The spin of six strongly repelling electrons on a seven-site cluster with 14 bonds

The seven sites have one orbital each, and the 14 bonds are 1–2–3–4–5–6, 1–7, 2–5, 2–6, 2–7, 3–6, 3–7, 4–6, 4–7 and 5–7. The Hamiltonian is H = −t Σ hᵢⱼ + U Σ nᵢ↑nᵢ↓, where hᵢⱼ = Σσ (c†ᵢσ cⱼσ + h.c.) hops along a bond. Here t = 1, so energies are in units of t.

This finite Hubbard model holds six electrons, and E(S) is its lowest energy with total spin S. Which spin does the ground state have at large U, and from which U on can that be proved?

Each U that suffices for the proof is rounded up, as are bounds marked ≤. Ratios come from the printed numbers.

The one-electron levels are −4.171901, −0.948669, 0 (twice), 0.917524, 2 and 2.203047. The fully polarized state fills the lowest six, for an energy of −2.2030 at any U. There is one hole, and the product of the matrix elements −t is negative around the loop through sites 1, 2 and 7, so Nagaoka's sign condition fails. Let T be the hopping, P project on states with no doubly occupied site, and Q = 1 − P. At U = ∞ only PTP is left.

S | multiplets in P | in Q | lowest of T | lowest of PTP
0 | 35 | 455 | −10.2411 | −3.1721
1 | 63 | 525 | −10.2411 | −3.1496
2 | 35 | 105 | −8.3749 | −3.0762
3 | 7 | 0 | −2.2030 | −2.2030

The singlet wins at U = ∞, and since that state feels no repulsion, its energy E* ≈ −3.1721 is an upper bound at every U. For another spin, let γ be the height of PTP above E*, and κ the depth of T below E*, so that Q(H − E*)Q ≥ U − κ. With B = QTP, the Schur complement shows that this spin lies above E* once U > κ + ‖B(PTP − E*)⁻¹B†‖, and more crudely once U > κ + ‖B‖²/γ. For S = 1 the crude value is about 7.0690 + 25.47/0.0225. Keeping all of QHQ gives the exact U at which the spin passes E*. Each value is rounded up and verified (0.1 s in all), and covers every larger U. S = 3 has no states in Q, and stays above E*.

S | κ | γ | ‖B‖² | U that suffices: crude | with the resolvent | with all of QHQ
1 | 7.0690 | 0.0225 | 25.47 | 1140 | 1043 | 1035
2 | 5.2028 | 0.0959 | 18.19 | 195 | 194 | 188

So the ground state is a singlet for every U ≥ 1035. The crude test asks for 1.10 times that, and the resolvent for 1.01 times. The singlet's own energy is lower at finite U, and an upper bound found at one U holds for all smaller U. Using it in place of E* extends the proof a step at a time.

from U | E(0) ≤ | first other spin to reach it | proved down to U
1035 | −3.1990 | 1 | 472
472 | −3.2311 | 1 | 286
286 | −3.2693 | 1 | 195
195 | −3.3144 | 1 | 142
142 | −3.3671 | 1 | 108
108 | −3.4277 | 1 | 83.9
83.9 | −3.5000 | 1 | 66.6
66.6 | −3.5833 | 1 | 53.7

Together these prove S = 0 for all U ≥ 53.7, where we stop. Uncertified values of E(S) − E*, for the spins that depend on U, are:

U | S = 0 | S = 1 | S = 2
10 | −2.288 | −2.046 | −1.535
20 | −1.285 | −1.104 | −0.769
50 | −0.544 | −0.443 | −0.259
100 | −0.276 | −0.211 | −0.083
200 | −0.139 | −0.094 | 0.006
500 | −0.056 | −0.024 | 0.060
1000 | −0.028 | −0.001 | 0.078

Other electron numbers N < 7 go the same way.

N | E* | other S | κ | γ | ‖B‖² | U with the resolvent | with all of QHQ
2 | −6.8910 (S = 0) | 1 | −1.7704 | 1.7704 | 0.00 | 0 | 0
3 | −7.1094 (S = 1/2) | 3/2 | −1.9888 | 1.9888 | 0.00 | 0 | 0
4 | −6.0958 (S = 0) | 1 | 3.1967 | 0.0693 | 20.02 | 248 | 242
4 | the same | 2 | −0.9752 | 0.9752 | 0.00 | 0 | 0
5 | −4.9374 (S = 1/2) | 3/2 | 4.3551 | 0.0917 | 19.93 | 198 | 192
5 | the same | 5/2 | −0.7344 | 0.7344 | 0.00 | 0 | 0